Energy bounds for the spin-½ Heisenberg chain with bonds from the substitution A → AB, B → AAAA

An infinite chain has spins Sₙ of length ½ (ħ = 1). A bond of type A adds Sₙ·Sₙ₊₁ to H, and one of type B adds −Sₙ·Sₙ₊₁. The letters are those of the infinite word that A → AB, B → AAAA generates. Bound the ground-state energy per site, e.

Bounds are rounded outwards (lower ones down, upper ones up). Gaps come from the printed bounds.

The word begins ABAAAAABABABABABAAAAABAA. The letter counts transform by [[1, 4], [1, 0]], with leading eigenvalue (1 + √17)/2, so A and B have frequencies (7 − √17)/4 and (−3 + √17)/4. Counting longer words in the substituted ones gives theirs likewise. Share each term equally among the windows of three spins that hold it. H is the sum of the windows' operators, so e is at least the mean of their lowest levels.

bonds | frequency | operator | lowest level
AA | (5 − √17)/2 | 0.5 S₁·S₂ + 0.5 S₂·S₃ | −0.5
AB | (−3 + √17)/4 | 0.5 S₁·S₂ − 0.5 S₂·S₃ | −√3/4 ≈ −0.4330
BA | (−3 + √17)/4 | −0.5 S₁·S₂ + 0.5 S₂·S₃ | −√3/4 ≈ −0.4330

So e ≥ −0.4624.

On four spins equal shares give −0.4734. Shares may depend on the word, if they still add up along the chain. These optimized and rounded ones do better:

bonds | frequency | operator | lowest level
AAA | (15 − 3√17)/8 | 0.25 S₁·S₂ + 0.5 S₂·S₃ + 0.25 S₃·S₄ | −0.5
AAB | (5 − √17)/8 | 0.25 S₁·S₂ + 0.75 S₂·S₃ − 0.5 S₃·S₄ | −0.6417
ABA | (−3 + √17)/4 | 0 | 0
BAA | (5 − √17)/8 | −0.5 S₁·S₂ + 0.75 S₂·S₃ + 0.25 S₃·S₄ | −0.6417
BAB | (−11 + 3√17)/8 | −0.5 S₁·S₂ + S₂·S₃ − 0.5 S₃·S₄ | −√3/2 ≈ −0.8660

So e ≥ −0.4534.

On five spins equal shares give −0.4472. These optimized and rounded ones do better:

bonds | frequency | operator | lowest level
AAAA | (5 − √17)/4 | 0.2 S₁·S₂ + 0.3 S₂·S₃ + 0.3 S₃·S₄ + 0.2 S₄·S₅ | −0.4692
AAAB | (5 − √17)/8 | 0.2 S₁·S₂ + 0.4 S₂·S₃ + 0.5 S₃·S₄ − 0.3 S₄·S₅ | −0.6114
AABA | (5 − √17)/8 | 0.1 S₁·S₂ + 0.2 S₂·S₃ − 0.2 S₃·S₄ + 0.1 S₄·S₅ | −0.2566
ABAA | (5 − √17)/8 | 0.1 S₁·S₂ − 0.2 S₂·S₃ + 0.2 S₃·S₄ + 0.1 S₄·S₅ | −0.2566
ABAB | (−11 + 3√17)/8 | 0.1 S₁·S₂ − 0.3 S₂·S₃ + 0.4 S₃·S₄ − 0.2 S₄·S₅ | −0.4168
BAAA | (5 − √17)/8 | −0.3 S₁·S₂ + 0.5 S₂·S₃ + 0.4 S₃·S₄ + 0.2 S₄·S₅ | −0.6114
BABA | (−11 + 3√17)/8 | −0.2 S₁·S₂ + 0.4 S₂·S₃ − 0.3 S₃·S₄ + 0.1 S₄·S₅ | −0.4168

So e ≥ −0.4359.

From above, cut the chain into blocks in symmetrized ground states, so that cut bonds average to zero. For example, open blocks have ground energies −0.750 for A, −0.250 for B, −1.616 for AAA, −1.202 for AAB, −1.573 for ABA and −1.073 for BAB. Optimized cuts give e ≤ −0.37499 for blocks of up to 2 spins, −0.397 for 4, −0.408 for 6, −0.411 for 8, −0.414 for 10, −0.4163 for 12 and −0.4176 for 14. With up to six, the main blocks are AAAAA (54% of the spins), ABABA (30%) and ABAAA (8%). After 7 substitutions A and B become blocks of 622 and 984 spins that tile the chain with the frequencies of A and B. On them, matrix-product states of bond dimension 16 have energies of at most −263.14 and −417.66, so the mean energy over the mean length gives e ≤ −0.4235.

In the optimized lower bounds below, each window may pass to the next any operator on their common spins, which can beat the shares printed above. A gap is the distance to −0.4235, as a fraction of |e| ≈ 0.4235.

spins | words | equal shares | gap | optimized | gap | time
3 | 3 | −0.4624 | 9.2% | −0.4624 | 9.2% | 0.1 s
4 | 5 | −0.4734 | 12% | −0.453 | 7.0% | 0.3 s
5 | 7 | −0.4472 | 5.6% | −0.435 | 2.7% | 0.4 s
6 | 10 | −0.447 | 5.5% | −0.4281 | 1.1% | 0.9 s
7 | 12 | −0.440 | 3.9% | −0.4259 | 0.57% | 1 s
8 | 14 | −0.440 | 3.9% | −0.4249 | 0.33% | 8 s

Hence −0.4249 ≤ e ≤ −0.4235. The lower bound comes from the optimized windows of eight spins in this table, by a separate certificate that is not printed.